A one-dimensional cluster ABCD with contact forces

The real line holds one particle A of mass 1, one particle B of mass 1, one particle C of mass 9 and one particle D of mass 3. H = Σpᵢ²/2mᵢ + Σgᵢⱼδ(xᵢ − xⱼ) over six pairs (ħ = 1), where g(AB) = 1, g(AC) = −2, g(AD) = −4, g(BC) = −2, g(BD) = 1 and g(CD) = −2. Is ABCD stable, and where is the bottom E of its spectrum?

Decimal bounds are rounded outwards (lower ones down, upper ones up). Percentages come from the printed bounds.

A pair of reduced mass μ has the cusp exp(−κ|x|), with κ = −μg: κ(AB) = −1 × 1/2 = −1/2, κ(AC) = 2 × 9/10 = 9/5, κ(AD) = 4 × 3/4 = 3, κ(BC) = 2 × 9/10 = 9/5, κ(BD) = −1 × 3/4 = −3/4 and κ(CD) = 2 × 9/4 = 9/2. So AC is bound at −½ × 9/5 × 2 = −9/5, AD is bound at −½ × 3 × 4 = −6, BC is bound at −½ × 9/5 × 2 = −9/5 and CD is bound at −½ × 9/2 × 2 = −9/2.

Hall–Post: the internal kinetic energy is the sum of the pairs' relative ones with weights (mᵢ + mⱼ)/14, and each weight divides that pair's energy. Dropping the AB and BD repulsion leaves E ≥ −(9/5)/(5/7) − 6/(2/7) − (9/5)/(5/7) − (9/2)/(6/7) = −3129/100 = −31.2900.

Barta: E is at least the least Hψ/ψ of any positive ψ. The product ψ of the six cusps cancels every δ, and decays in each gap at the rate a = Σκ of the pairs spanning it. With vᵢ = −∂ᵢ ln ψ/mᵢ, the twelve orderings up to reflection have
ordering | a | v | Hψ/ψ = −Σ½mv² | probability
ABCD | 43/10, 117/20, 27/4 | −43/10, −31/20, −1/10, 9/4 | −3617/200 | 0.0183
ABDC | 43/10, 117/20, 81/10 | −43/10, −31/20, −3/4, 9/10 | −2987/200 | 0.0153
ACBD | 43/10, 44/5, 27/4 | −43/10, −1/2, 41/20, 9/4 | −4013/200 | 0.0122
ACDB | 43/10, 44/5, 11/20 | −43/10, −1/2, 11/4, 11/20 | −4373/200 | 0.1496
ADBC | 43/10, 101/20, 81/10 | −43/10, −1/4, −61/20, 9/10 | −3527/200 | 0.0177
ADCB | 43/10, 101/20, 11/20 | −43/10, −1/4, 1/2, 11/20 | −2123/200 | 0.2607
BACD | 11/20, 117/20, 27/4 | −11/20, −53/10, −1/10, 9/4 | −4367/200 | 0.1434
BADC | 11/20, 117/20, 81/10 | −11/20, −53/10, −3/4, 9/10 | −3737/200 | 0.1195
BCAD | 11/20, 101/20, 27/4 | −11/20, −1/2, −17/10, 9/4 | −2063/200 | 0.1661
BDAC | 11/20, 44/5, 81/10 | −11/20, −11/4, 7/10, 9/10 | −3077/200 | 0.0794
CABD | 81/10, 44/5, 27/4 | −9/10, −7/10, 41/20, 9/4 | −2717/200 | 0.0065
CBAD | 81/10, 101/20, 27/4 | −9/10, 61/20, −17/10, 9/4 | −3467/200 | 0.0113
The least value, in ACDB, proves E ≥ −4373/200 = −21.8650. The probabilities go as 1/Πa, and averaging with their unrounded values gives E ≤ −15.7377.

The v need not be a gradient. Squaring ∂ᵢ + mᵢvᵢ proves E ≥ −max Σ½mv² whenever the separation speeds of two neighbours, before and after their exchange, add up to at least −2g: −2 for AB, 4 for AC, 8 for AD, 4 for BC, −2 for BD and 4 for CD. The optimum rounds to this, with v reversed and negated in mirror images.
ordering | v | Σ½mv²
ABCD | −3.74, −1.84, −0.13, 2.27 | 16.492
ABDC | −4.53, −1.82, −0.67, 0.93 | 16.48205
ACBD | −4.26, −0.35, 1.94, 1.83 | 16.5302
ACDB | −4.2, −0.3, 2.19, 0.3 | 16.46415
ADBC | −4.09, −0.05, −3.2, 0.82 | 16.5136
ADCB | −5.08, −0.77, 0.74, 0.72 | 16.51595
BACD | −0.29, −4.19, −0.24, 2.23 | 16.53865
BADC | −0.31, −5.02, −0.7, 0.83 | 16.4833
BCAD | −0.83, −0.8, −0.75, 2.94 | 16.4711
BDAC | −0.41, −2.87, 0.81, 0.91 | 16.4939
CABD | −0.98, −0.89, 2.07, 2.53 | 16.46165
CBAD | −0.85, 3.12, −1.84, 2.12 | 16.55285
In ACDB, for instance, AC has 3.9 + 0.1 = 4 with CADB, CD has 2.49 + 1.51 = 4 with ADCB and DB has −1.89 − 0.11 = −2 with ACBD. Hence E ≥ −16.55285.

For an upper bound, let the rate in a gap depend freely on the two groups that it separates: a = 4.6 for A–BCD, 0.17 for B–ACD, 7.2 for C–ABD, 7.5 for D–ABC, 4.9 for AB–CD, 7.8 for AC–BD and 6.7 for AD–BC.
ordering | probability, rounded to sum to 1 | v | Σ½mv² | contacts Σga
ABCD | 0.0064 | −4.6, −0.3, −13/45, 2.5 | 20.38 | 4.6 − 9.8 − 15 = −20.2
ABDC | 0.0066 | −4.6, −0.3, −23/30, 0.8 | 14.39 | 4.6 + 4.9 − 14.4 = −4.9
ACBD | 0.0040 | −4.6, −16/45, 0.3, 2.5 | 20.57 | −9.2 − 15.6 + 7.5 = −17.3
ACDB | 0.1765 | −4.6, −16/45, 763/300, 0.17 | 20.87 | −9.2 − 15.6 + 0.17 = −24.63
ADBC | 0.0048 | −4.6, −0.7, −0.5, 0.8 | 14.32 | −18.4 + 6.7 − 14.4 = −26.1
ADCB | 0.2055 | −4.6, −0.7, 653/900, 0.17 | 13.70 | −18.4 − 13.4 − 0.34 = −32.14
BACD | 0.1723 | −0.17, −4.73, −13/45, 2.5 | 20.95 | 0.17 − 9.8 − 15 = −24.63
BADC | 0.1795 | −0.17, −4.73, −23/30, 0.8 | 14.96 | 0.17 − 19.6 − 14.4 = −33.83
BCAD | 0.1260 | −0.17, −653/900, −0.8, 2.5 | 12.08 | −0.34 − 13.4 − 30 = −43.74
BDAC | 0.1128 | −0.17, −763/300, 0.6, 0.8 | 12.78 | 0.17 − 31.2 − 14.4 = −45.43
CABD | 0.0026 | −0.8, −0.6, 0.3, 2.5 | 12.48 | −14.4 + 7.8 + 7.5 = 0.9
CBAD | 0.0030 | −0.8, 0.5, −0.8, 2.5 | 12.70 | −14.4 + 6.7 − 30 = −37.7
The unrounded entries give E ≤ −16.1671, and sums of 3, 8 and 24 such functions give −16.1937, −16.2621 and −16.2979 (1.3 s).

Against E ≤ −16.2979, relative gaps are 92% for Hall–Post, 34% for Barta and 1.2% for the unrounded v, whose bound is −16.4974 (30 ms). Dropping the AB repulsion lowers that to −17.082. Dropping the BD repulsion lowers that to −17.167.

The same bound on the fragments gives thresholds of at least −16.3642 for B + ACD, −39/5 for AD + BC, at least −6.0001 for C + ABD, at least −5.3199 for A + BCD, −9/2 for AB + CD, at least −2.8959 for D + ABC and −9/5 for AC + BD. The upper bound is not below the value for B + ACD, so stability is left open.